A sum of squares for a compass model in a field on an infinite zigzag ladder

Each site has a spin ½ with Pauli matrices X, Y, Z, and a string is a product of these. H is the sum of h over all shifts of the site numbers by multiples of 2. Enclose the ground-state energy per cell, e₀, for
  (a) h = −3Y₁Y₂ − 3X₁X₃ − 3Z₂Z₃ − 3X₂X₄ − Z₁ − Z₂
  (b) h = −Y₁Y₂ − 2X₁X₃ − Z₂Z₃ − X₂X₄ − 2X₁ − 2X₂
  (c) h = 4Z₁Z₂ + X₁X₃ + Y₂Y₃ + X₂X₄ − 2Y₁ − Y₂

Bounds are rounded outwards (lower ones down, upper ones up). Unless stated otherwise, percentages come from the rounded numbers as printed.

(a) Giving each term its own lowest eigenvalue, e₀ ≥ −14. The aim is to write the energy as a constant plus squares A†A, whose means cannot be negative. H is unchanged by shifts. Average the ground state over them, and write ≃ between operators that then have equal means. In A†A, two strings with real coefficients leave a cross term only if they commute, and a relative factor i reverses that. Take
  A₁ = 6 − 3X₂X₄ − 2Y₃Y₄ − 2Z₄Z₅ − 2X₄X₆ − 2Z₄
    A₁² = 61 − 36X₂X₄ − 24Y₃Y₄ − 24Z₄Z₅ − 24X₄X₆ − 24Z₄ + 12X₂X₆ + 8Z₅ ≃ 61 − 60X₂X₄ − 24Y₁Y₂ − 24Z₂Z₃ − 24Z₂ + 12X₂X₆ + 8Z₁
  A₂ = 3Y₃ − Y₄ − iX₃ − iZ₂X₃ + 2iZ₃X₅
    A₂†A₂ = 16 − 6Y₃Y₄ − 6Z₃ − 6Z₂Z₃ − 12X₃X₅ + 2Z₂ ≃ 16 − 6Y₁Y₂ − 6Z₁ − 6Z₂Z₃ − 12X₁X₃ + 2Z₂
  A₃ = 6X₂ − 3X₄ − 2X₆ + 2iY₂ − 2iY₁Z₂ + 2iY₂Z₃
    A₃†A₃ = 61 − 36X₂X₄ − 24X₂X₆ − 24Z₂ − 24Y₁Y₂ − 24Z₂Z₃ + 12X₄X₆ + 8Z₃ ≃ 61 − 24X₂X₄ − 24X₂X₆ − 24Z₂ − 24Y₁Y₂ − 24Z₂Z₃ + 8Z₁
Let W = 2A₁² + 12A₂†A₂ + A₃†A₃, and compare it with the energy term by term:
operator | coefficient in W | in 48h
Y₁Y₂ | 2·(−24) + 12·(−6) − 24 = −144 | −144
X₁X₃ | 12·(−12) = −144 | −144
Z₂Z₃ | 2·(−24) + 12·(−6) − 24 = −144 | −144
X₂X₄ | 2·(−60) − 24 = −144 | −144
Z₁ | 2·8 + 12·(−6) + 8 = −48 | −48
Z₂ | 2·(−24) + 12·2 − 24 = −48 | −48
X₂X₆ | 2·12 − 24 = 0 | 0
1 | 2·61 + 12·16 + 61 = 375 | 0
So 48h ≃ W − 375. As ⟨W⟩ ≥ 0, e₀ ≥ −125/16 = −7.8125.

For an upper bound, take the state (unnormalized, with Z = 1 on ↑), repeated every two sites:
  5|↑↑⟩ − 3|↑↓⟩ + 3|↓↑⟩ − 3|↓↓⟩ on sites 1 and 2, with ⟨X₁⟩ = 12/13, ⟨Z₁⟩ = ⟨Z₂⟩ = 4/13, ⟨X₂⟩ = −12/13, ⟨Y₁Y₂⟩ = 3/13
A term's mean is the product of its parts' means in the blocks. This gives ⟨h⟩ = −3·(3/13) − 3·(12/13)·(12/13) − 3·(4/13)·(4/13) − 3·(−12/13)·(−12/13) − 4/13 − 4/13 = −1133/169 ≤ −6.7041.

Hence −7.8125 ≤ e₀ ≤ −6.7041, a gap of 17% of the trial energy's depth below the spectrum's mean (at 0). A ring of 12 sites gives −7.121 (uncertified). Of the unrounded lower bound's slack in that ring, in shares rounded to add up, the squares in turn hold 21%, 64%, 15%.

(b) Term by term, e₀ ≥ −9. Average as before. Take
  A₁ = 6 − Z₂Z₃ − X₂X₄ − Y₃Y₄ − 2X₃X₅ − 3X₃
    A₁² = 52 − 12Z₂Z₃ − 12X₂X₄ − 12Y₃Y₄ − 24X₃X₅ − 36X₃ + 4X₂X₃X₄X₅ + 6X₂X₃X₄ + 12X₅ ≃ 52 − 12Z₂Z₃ − 12X₂X₄ − 12Y₁Y₂ − 24X₁X₃ − 24X₁ + 4X₂X₃X₄X₅ + 6X₂X₃X₄
  A₂ = Y₁Y₂ + iY₁Z₂
    A₂†A₂ = 2 − 2X₂
Let W = A₁² + 12A₂†A₂:
operator | in W | in 12h
Y₁Y₂ | −12 | −12
X₁X₃ | −24 | −24
Z₂Z₃ | −12 | −12
X₂X₄ | −12 | −12
X₁ | −24 | −24
X₂ | 12·(−2) = −24 | −24
X₂X₃X₄X₅ | 4 | 0
X₂X₃X₄ | 6 | 0
1 | 52 + 12·2 = 76 | 0
So 12h ≃ W − 76 − 4X₂X₃X₄X₅ − 6X₂X₃X₄. As ⟨W⟩ ≥ 0 and no string's mean exceeds 1 in size, e₀ ≥ (−76 − 4 − 6)/12 = −43/6 ≥ −7.1667.

For an upper bound, take the state, repeated every two sites:
  6|↑↑⟩ + 7|↑↓⟩ + 7|↓↑⟩ + 6|↓↓⟩ on sites 1 and 2, with ⟨X₁⟩ = ⟨X₂⟩ = 84/85, ⟨Z₁⟩ = ⟨Z₂⟩ = 0, ⟨Y₁Y₂⟩ = 13/85
This gives ⟨h⟩ = −13/85 − 2·(84/85)·(84/85) − (84/85)·(84/85) − 2·(84/85) − 2·(84/85) ≤ −7.0357.

Hence −7.1667 ≤ e₀ ≤ −7.0357, a gap of 1.9% of the trial energy's depth below the spectrum's mean (at 0). A ring of 12 sites gives −7.100. The squares hold 58%, 30%, and the leftover terms 12%.

(c) Term by term, e₀ ≥ −10. Average as before. Take
  A₁ = 3 − Y₂ − 5Y₃ + iX₁Z₃ − 4iX₃Z₄ + iZ₃X₅
    A₁†A₁ = 53 − 6Y₂ − 30Y₃ + 10Y₂Y₃ + 10X₁X₃ + 40Z₃Z₄ + 10X₃X₅ + 2X₁X₅ ≃ 53 − 6Y₂ − 30Y₁ + 10Y₂Y₃ + 20X₁X₃ + 40Z₁Z₂ + 2X₁X₅
  A₂ = 10 + 3X₂X₄ + 8Z₃Z₄ + 3Y₄Y₅ + 3X₄X₆ − 4Y₄
    A₂² = 207 + 60X₂X₄ + 160Z₃Z₄ + 60Y₄Y₅ + 60X₄X₆ − 80Y₄ + 18X₂X₆ − 24Y₅ ≃ 207 + 120X₂X₄ + 160Z₁Z₂ + 60Y₂Y₃ − 80Y₂ + 18X₂X₆ − 24Y₁
  A₃ = 5X₂X₄ − 3X₄X₆ − iZ₂X₄ − 4iZ₁Y₂X₄
    A₃†A₃ = 51 − 30X₂X₆ − 10Y₂ + 40Z₁Z₂
  A₄ = X₁ − 6X₅ + 3iZ₅ + 5iY₅Z₆
    A₄†A₄ = 71 − 12X₁X₅ − 36Y₅ + 60Z₅Z₆ ≃ 71 − 12X₁X₅ − 36Y₁ + 60Z₁Z₂
Let W = 12A₁†A₁ + 2A₂² + A₃†A₃ + 2A₄†A₄:
operator | in W | in 240h
Z₁Z₂ | 12·40 + 2·160 + 40 + 2·60 = 960 | 960
X₁X₃ | 12·20 = 240 | 240
Y₂Y₃ | 12·10 + 2·60 = 240 | 240
X₂X₄ | 2·120 = 240 | 240
Y₁ | 12·(−30) + 2·(−24) + 2·(−36) = −480 | −480
Y₂ | 12·(−6) + 2·(−80) − 10 = −242 | −240
X₁X₅ | 12·2 + 2·(−12) = 0 | 0
X₂X₆ | 2·18 − 30 = 6 | 0
1 | 12·53 + 2·207 + 51 + 2·71 = 1243 | 0
So 240h ≃ W − 1243 + 2Y₂ − 6X₂X₆. Thus e₀ ≥ (−1243 − 2 − 6)/240 = −5.2125.

For an upper bound, take these blocks side by side, repeated every four sites:
  −2i|↑↑⟩ + (3 + 6i)|↑↓⟩ + 7|↓↑⟩ + (−2 + i)|↓↓⟩ on sites 1 and 2, with ⟨X₁⟩ = 0, ⟨Y₁⟩ = 58/103, ⟨X₂⟩ = −52/103, ⟨Y₂⟩ = 26/103, ⟨Z₁Z₂⟩ = −85/103
  −2i|↑↑⟩ + (3 − 6i)|↑↓⟩ + 7|↓↑⟩ + (2 + i)|↓↓⟩ on sites 3 and 4, with ⟨X₃⟩ = 0, ⟨Y₃⟩ = 58/103, ⟨X₄⟩ = 52/103, ⟨Y₄⟩ = 26/103, ⟨Z₃Z₄⟩ = −85/103
The terms of h and of its shift by 2 give e₀ ≤ [4·(−85/103) + (26/103)·(58/103) + (−52/103)·(52/103) − 2·(58/103) − 26/103 + 4·(−85/103) + (26/103)·(58/103) + (52/103)·(−52/103) − 2·(58/103) − 26/103]/2 ≤ −4.7923.

Hence −5.2125 ≤ e₀ ≤ −4.7923, a gap of 8.8% of the trial energy's depth below the spectrum's mean (at 0). A ring of 12 sites gives −4.995. The squares hold 19%, 33%, 19%, 14%, and the leftover terms 15%.